A Delsarte–Yudin test of a cyclic code of length 12 and dimension 4 over GF(5) as a ground state of 1/r² on S⁴⁷

N = 625 classical particles lie on the unit sphere in ℝ⁴⁸, and r is the chord between two. The energy E sums 1/r² over all 195000 pairs, and E₀ is its minimum. The candidate is the sequences of length 12 over GF(5) that obey the linear recurrence with characteristic polynomial z⁴ + z³ + 2z² + z + 1, with each symbol replaced by a vertex of a regular simplex in ℝ⁴ centred at 0 and the whole vector normalized.

Bounds are rounded outwards (lower ones down, upper ones up). Unlike other decimals, differences from a bound (also as percentages) use its printed value, and shares of the slack are rounded so that they add up.

Words that differ in w places have the inner product 1 − (5/48)w. The code is linear, and listing it gives each word's partners as 8 at w = 6, 156 at w = 8, 96 at w = 9, 240 at w = 10, 48 at w = 11, 76 at w = 12.

With t = x·y = 1 − r²/2, a pair has f(t) = 1/(2 − 2t). The zonal polynomials of S⁴⁷ are P₁ = t, P₂ = (48t² − 1)/47, P₃ = (50t³ − 3t)/47, P₄ = (2600t⁴ − 300t² + 3)/2303, … Decimals are calculated from unrounded values, and then rounded.
t | partners n | f | P₂ | P₃ | P₄
−1/4 | 76 | 2/5 | 2/47 | −1/1504 | −179/73696
−7/48 | 48 | 24/55 | 1/2256 | 15617/2598912 | −0.00095711
−1/24 | 240 | 12/25 | −11/564 | 839/324864 | 0.0010799
1/16 | 96 | 8/15 | −13/752 | −359/96256 | 0.00081103
1/6 | 156 | 3/5 | 1/141 | −29/5076 | −11/7614
3/8 | 8 | 4/5 | 23/188 | 387/12032 | 6261/1179136
So E/N = ½ Σ n f = 8738/55. The candidate's structure factors S_k = 1 + Σ n P_k are S₁ = 0, S₂ = 0, S₃ = 15625/18048, S₄ = 89375/96768, so it's a 2-design. Any configuration's S_k are sums of squares, and for h = Σ c_k P_k,
2E/N = 625c₀ − h(1) + Σ n (f − h) + Σ_(k≥1) c_k S_k.
A bound needs h ≤ f and c₁, c₂, … ≥ 0.

In an ideal 3-design, the 624 partners would have Σt = −1, Σt² = 577/48, Σt³ = −1. Gauss quadrature puts them at the roots of 27648t² + 2256t − 529, that is at −0.185, 0.1034, with weights 227.2, 396.8. Let h touch f nearby. The divided differences of f at −1/5, −1/5, 1/10, 1/10 are
order 0: 5/12, 5/12, 5/9, 5/9
order 1: 25/72, 25/54, 50/81
order 2: 125/324, 125/243
order 3: 625/1458
Newton's products expand as
t + 1/5 = 1/5 + P₁
(t + 1/5)² = 73/1200 + (2/5) P₁ + (47/48) P₂
(t + 1/5)²(t − 1/10) = 9/4000 + (3/50) P₁ + (47/160) P₂ + (47/50) P₃
So h = 1985/3888 + (1025/1944) P₁ + (5875/11664) P₂ + (1175/2916) P₃. The slack f − h = (625/1458)(t + 1/5)²(t − 1/10)²/(1 − t) is nonnegative on [−1, 1). Hence E₀/N ≥ (625c₀ − h(1))/2 = (625 × 1985/3888 − 35/18)/2, and
158.573 ≤ E₀/N ≤ 158.873.

These bounds differ by 0.300, which is 51% of the 0.594 saved over random positions. Of the slack, 1.4% comes from t = −1/4, 0.5% from t = −7/48, 8.3% from t = −1/24, 0.7% from t = 1/16, 8.0% from t = 1/6, 22.9% from t = 3/8 and 58.2% from S₃.

Lower degrees give 155.7 (degree 1, contacts at −0.002) and 157.2 (degree 2, contacts at −1, 0.018).